Ground-state bootstrap of a triangle of double wells

On the whole of ℝ³, with ħ = 1, H = ½(p_x² + p_y² + p_z²) + V and
  V = −(x² + y² + z²) + (x⁴ + y⁴ + z⁴) + 0.1[(x − y)⁴ + (x − z)⁴ + (y − z)⁴].
Bound the ground energy E₀ on both sides.

Bounds, including derived ones, are rounded outwards (lower ones down, upper ones up). Widths, growth factors and percentages come from the printed numbers, and keep two significant digits.

Expanded, V = 1.2x⁴ − 0.4x³y − 0.4x³z + 0.6x²y² + 0.6x²z² − 0.4xy³ − 0.4xz³ + 1.2y⁴ − 0.4y³z + 0.6y²z² − 0.4yz³ + 1.2z⁴ − x² − y² − z². The ground state is invariant under (x, y, z) → (−x, −y, −z), (y, z) → (z, y) and (x, y) → (y, x). The partial derivatives of V are
  V_x = 4.8x³ − 1.2x²y − 1.2x²z + 1.2xy² + 1.2xz² − 0.4y³ − 0.4z³ − 2x
  V_y = −0.4x³ + 1.2x²y − 1.2xy² + 4.8y³ − 1.2y²z + 1.2yz² − 0.4z³ − 2y
  V_z = −0.4x³ + 1.2x²z − 1.2xz² − 0.4y³ + 1.2y²z − 1.2yz² + 4.8z³ − 2z
Stationarity, ⟨[H, O]⟩ = 0, gives
  O = xp_x: ⟨p_x²⟩ = 4.8⟨x⁴⟩ − 1.2⟨x³y⟩ − 1.2⟨x³z⟩ + 1.2⟨x²y²⟩ + 1.2⟨x²z²⟩ − 0.4⟨xy³⟩ − 0.4⟨xz³⟩ − 2⟨x²⟩
So E₀ = ⟨ε⟩, with ε = 3.6x⁴ − 1.2x³y − 1.2x³z + 1.8x²y² + 1.8x²z² − 1.2xy³ − 1.2xz³ + 3.6y⁴ − 1.2y³z + 1.8y²z² − 1.2yz³ + 3.6z⁴ − 2x² − 2y² − 2z².

Every state has ⟨O†O⟩ ≥ 0, and the ground state also has ⟨O†[H, O]⟩ ≥ 0, as O cannot lower its energy. For O = ∂_x + W, with a polynomial W, these are ⟨P⟩ ≥ 0 and ⟨N⟩ ≥ 0, where
  P = xV_x + W² − W_x, N = ½V_xx − 2WV_x + 0.5|∇W|², and likewise in the other variables.

From below:
  O = ∂_x + 1.1x − 0.2y − 0.2z: P₁ = 4.8x⁴ − 1.2x³y − 1.2x³z + 1.2x²y² + 1.2x²z² − 0.4xy³ − 0.4xz³ − 0.79x² − 0.44xy − 0.44xz + 0.04y² + 0.08yz + 0.04z² − 1.1
  O = ∂_y − 0.2x + 1.1y − 0.2z: P₂ = −0.4x³y + 1.2x²y² − 1.2xy³ + 4.8y⁴ − 1.2y³z + 1.2y²z² − 0.4yz³ + 0.04x² − 0.44xy + 0.08xz − 0.79y² − 0.44yz + 0.04z² − 1.1
  O = ∂_z − 0.2x − 0.2y + 1.1z: P₃ = −0.4x³z + 1.2x²z² − 1.2xz³ − 0.4y³z + 1.2y²z² − 1.2yz³ + 4.8z⁴ + 0.04x² + 0.08xy − 0.44xz + 0.04y² − 0.44yz − 0.79z² − 1.1
  ε − 0.5P₁ − 0.5P₂ − 0.5P₃ = 1.2x⁴ − 0.4x³y − 0.4x³z + 0.6x²y² + 0.6x²z² − 0.4xy³ − 0.4xz³ + 1.2y⁴ − 0.4y³z + 0.6y²z² − 0.4yz³ + 1.2z⁴ − 1.645x² + 0.4xy + 0.4xz − 1.645y² + 0.4yz − 1.645z² + 1.65
This equals 0.45 + vᵀGv, where the positive pivots of G's Gaussian elimination show that it is a sum of squares:
  v = (z², yz, y², xz, xy, x², 1), G = [1.2, −0.2, 0.27, −0.2, −0.022, 0.27, −0.8225; −0.2, 0.06, −0.2, 0.022, 0.022, −0.022, 0.2; 0.27, −0.2, 1.2, −0.022, −0.2, 0.27, −0.8225; −0.2, 0.022, −0.022, 0.06, 0.022, −0.2, 0.2; −0.022, 0.022, −0.2, 0.022, 0.06, −0.2, 0.2; 0.27, −0.022, 0.27, −0.2, −0.2, 1.2, −0.8225; −0.8225, 0.2, −0.8225, 0.2, 0.2, −0.8225, 1.2], pivots ≈ 1.2, 0.027, 0.24, 0.014, 0.0068, 0.053, 0.033
Hence E₀ ≥ 0.45.

From above:
  O = ∂_x + 2.9x − 0.1y − 0.1z: N₄ = −27.84x⁴ + 7.92x³y + 7.92x³z − 7.2x²y² − 0.48x²yz − 7.2x²z² + 2.56xy³ + 0.24xy²z + 0.24xyz² + 2.56xz³ − 0.08y⁴ − 0.08y³z − 0.08yz³ − 0.08z⁴ + 18.8x² − 1.6xy − 1.6xz + 0.6y² + 0.6z² + 3.215
  O = ∂_y − 0.1x + 2.9y − 0.1z: N₅ = −0.08x⁴ + 2.56x³y − 0.08x³z − 7.2x²y² + 0.24x²yz + 7.92xy³ − 0.48xy²z + 0.24xyz² − 0.08xz³ − 27.84y⁴ + 7.92y³z − 7.2y²z² + 2.56yz³ − 0.08z⁴ + 0.6x² − 1.6xy + 18.8y² − 1.6yz + 0.6z² + 3.215
  O = ∂_z − 0.1x − 0.1y + 2.9z: N₆ = −0.08x⁴ − 0.08x³y + 2.56x³z + 0.24x²yz − 7.2x²z² − 0.08xy³ + 0.24xy²z − 0.48xyz² + 7.92xz³ − 0.08y⁴ + 2.56y³z − 7.2y²z² + 7.92yz³ − 27.84z⁴ + 0.6x² − 1.6xz + 0.6y² − 1.6yz + 18.8z² + 3.215
  −ε − 0.15N₄ − 0.15N₅ − 0.15N₆ = 0.6x⁴ − 0.36x³y − 0.36x³z + 0.36x²y² + 0.36x²z² − 0.36xy³ − 0.36xz³ + 0.6y⁴ − 0.36y³z + 0.36y²z² − 0.36yz³ + 0.6z⁴ − x² + 0.48xy + 0.48xz − y² + 0.48yz − z² − 1.44675
This equals −2.35 + vᵀGv:
  v = (z², yz, y², xz, xy, x², 1), G = [0.6, −0.18, 0.13, −0.18, −0.054, 0.13, −0.5; −0.18, 0.1, −0.18, 0.054, 0.054, −0.054, 0.24; 0.13, −0.18, 0.6, −0.054, −0.18, 0.13, −0.5; −0.18, 0.054, −0.054, 0.1, 0.054, −0.18, 0.24; −0.054, 0.054, −0.18, 0.054, 0.1, −0.18, 0.24; 0.13, −0.054, 0.13, −0.18, −0.18, 0.6, −0.5; −0.5, 0.24, −0.5, 0.24, 0.24, −0.5, 0.90325], pivots ≈ 0.60, 0.046, 0.14, 0.044, 0.021, 0.068, 0.031
Hence E₀ ≤ 2.35.

Give weight 1 to x, y and z and weight 2 to each momentum. Both conditions, for all O up to a total weight, and stationarity, for products of two such O, form a semidefinite program in the moments. Its least and greatest ⟨H⟩ bound E₀, and its duals are checked exactly. The width between the bounds is relative to the zero-point energy, E₀ − min V ≈ 2.11.

constraints | free moments | lower | upper | width | seconds
⟨V⟩ with position moments only | 6 | −0.7501 | none | — | 0.03
weight 2, without ⟨O†[H, O]⟩ ≥ 0 | 6 | 0.48 | none | — | 0.04
weight 2 (13 operators) | 6 | 0.48 | 2.29 | 0.86 | 0.07
weight 3 (32 operators) | 15 | 1.346 | 1.54 | 0.092 | 0.2
weight 4 (71 operators) | 29 | 1.36156 | 1.3662 | 0.0022 | 0.7
weight 5 (140 operators) | 54 | 1.36168742 | 1.361702 | 6.9×10⁻⁶ | 3
weight 6 (259 operators) | 92 | 1.36168814 | 1.36168828 | 6.6×10⁻⁸ | 30

Trial states give E₀ ≤ 1.410 (Hartree product) and E₀ ≤ 1.36168820 (24 oscillator states a variable). The bootstrap's upper bound passes the first at weight 4.

With constraints left out at weight 4, each bound's distance from the opposite end of the best interval, [1.36168814, 1.36168820], grows by the factor in brackets:

restriction | lower | upper
no product of two momenta | 1.36075 (×7.3) | 1.3669 (×1.2)
no O above weight 2 mixes three variables | 1.36155 (×1.1) | 1.3664 (×1.0)
⟨O†O⟩ only without momenta | 0.69 (×5200) | 1.69 (×73)
⟨O†[H, O]⟩ ≥ 0 only to weight 3, stationarity kept | 1.346 (×120) | 1.54 (×40)
⟨O†O⟩ only to weight 3 | 1.348 (×110) | 1.438 (×17)

The same constraints bound other means. The further columns are uncertified.

mean of | certified at weight 4 | a loose optimum at weight 2, without ⟨O†[H, O]⟩ ≥ 0 | Hartree product state
x² | [0.3285, 0.3309] | 0.50 | 0.31
xy | [0.0472, 0.0496] | 0.11 | 0 within 10⁻⁴
x⁴ | [0.2827, 0.2841] | 0.26 | 0.26
p_x² | [0.8252, 0.8271] | 0.55 | 0.83

The variance of x is at least 0.328, so the dipole sum rule makes its polarizability at least 4 × 0.328² ≥ 0.430. A Gaussian with variances 0.29, 0.29 and 0.29 gives E₀ ≤ 1.483, above the best upper bound by 5.7% of the zero-point energy. The harmonic approximation min V + ½Σω, with min V ≈ −0.75 and ω ≈ 2, 2, 2, gives 2.25, which is provably too high.